Stark shift of phosphole at 120 kV/cm

Treat phosphole (SMILES c1cc[pH]c1) as a rigid rotor with principal axes a, b and c, ignoring nuclear spin. Its calculated dipole (B3LYP/def2-SVPD) is 0.56 D along the a axis and 0.47 D along the c axis. With no angular momentum about the field, a state is a function of the field's direction n = (x, y, z) in the frame (a, b, c). In GHz, with its rounded rotational constants, a coupling of 0.5034 per D·kV/cm and L = −i n×∇ on the unit sphere,

H = 7.3 L_x² + 5.01 L_y² + 3.04 L_z² − 33.8x − 28.4z.

Bound its lowest eigenvalue E, and how well 120 kV/cm orients the dipole. All claims are about this model, not about experiment.

Bounds, including derived ones and any figure marked "at least", are rounded outwards (lower ones down, upper ones up), and the field term's minimum is rounded down. Gaps and percentages come from the printed bounds.

The field term alone gives E ≥ −44.1475. To use the kinetic energy, take Barta's bound E ≥ min Hψ/ψ with ψ = exp(k·n). The linear part of this local energy is (8.05k_x − 33.8)x + (12.31k_z − 28.4)z, when k_y = 0, and the rest is −7.3(n×k)_x² − 5.01(n×k)_y² − 3.04(n×k)_z². Cancelling the linear part, with k ≈ (4.2, 0, 2.31), proves E ≥ −115.0, worse than before. The better choice k = (1.506, 0, 1.064) has

Hψ/ψ ≈ −21.677x − 15.302z − 5.672x² + 16.056xz − 15.159y² − 11.363z².

Add 17.05(x² + y² + z² − 1), which is zero, and complete the squares:

11.38(x + 0.7056z − 0.9526)² + 1.891y² + 0.02298(z − 0.1753)² − 27.375.

Done in exact fractions, this gives E ≥ −27.38.

From above, k = (1.77, 0, 1.2) has |⟨n⟩| = coth 2|k| − 1/(2|k|) = 0.7665698, with |k| = 2.138434, and energy (0.7665698/2.138434)(4.025·1.77² + 6.155·1.2² − 33.8·1.77 − 28.4·1.2). Hence E ≤ −25.965.

For a convergent ladder, keep the spherical harmonics up to J, and within the rest replace the field term by its minimum, about −44.1475. That lowers H and leaves only shell J + 1 coupled; higher shells lie above 3.04(J + 2)(J + 3) − 44.1475. At J = 0 the coupled levels solve E = −33.8²/[3(−36.10 − E)] − 28.4²/[3(−31.84 − E)], the rest of shell 1 lies at −33.81, and the bound is the least of all these.

J | lower | Ritz (upper) | gap/|E| | time
0 | −49 | 0 | 188% | 5 ms
1 | −36 | −21 | 58% | 20 ms
2 | −26.9 | −25.4 | 5.8% | 20 ms
3 | −26.062 | −26.009 | 0.20% | 30 ms
4 | −26.0424 | −26.0411 | 0.0050% | 9 ms
5 | −26.042035 | −26.042019 | 6.1×10⁻⁵% | 9 ms
6 | −26.042032 | −26.042031 | 3.8×10⁻⁶% | 10 ms

So the exponentials miss E by 5.1% from below and 0.30% from above, and the ladder passes them at J = 2 and J = 3. Second-order perturbation theory, −(33.8²/8.05 + 28.4²/12.31)/3 = −69.1, is too low by at least 43. Harmonic libration about the field, with quanta 20.59 and 21.03, gives half their sum less 44.1475, or −23.34, too high by at least 2.7. Taken alone, the dipole along a gives [−19.424, −19.423] and the dipole along c gives [−12.982, −12.981]; their sum is too low by at least 6.3.

E is concave in the field, and its slope against the relative field is −√(33.8² + 28.4²)⟨cos⟩, for the angle between dipole and field. At 118.8 and 121.2 kV/cm it is at least −25.70511 and −26.37949, against at most −26.04203 midway. So (−25.70511 + 26.04203)/0.01 ≤ √(33.8² + 28.4²)⟨cos⟩ ≤ (−26.04203 + 26.37949)/0.01, and for phosphole ⟨cos⟩ lies in [0.7631, 0.7644]. The last Ritz state has ⟨n⟩ = (0.633, 0, 0.434), uncertified, for a dipole along (0.766, 0, 0.643). The next eigenvalue of this H, 8.05 above E without a field, lies in [−5.046447, −5.046443] by the last row's matrices, which is 20.9955 to 20.9956 above it.

Gaps and ratios use the printed bounds unless stated. Intermediate decimals and uncertified values are each rounded from full precision, but the libration estimate uses the printed ones. The comparisons with E use the table's best bounds, which are tighter than the worked exponentials'.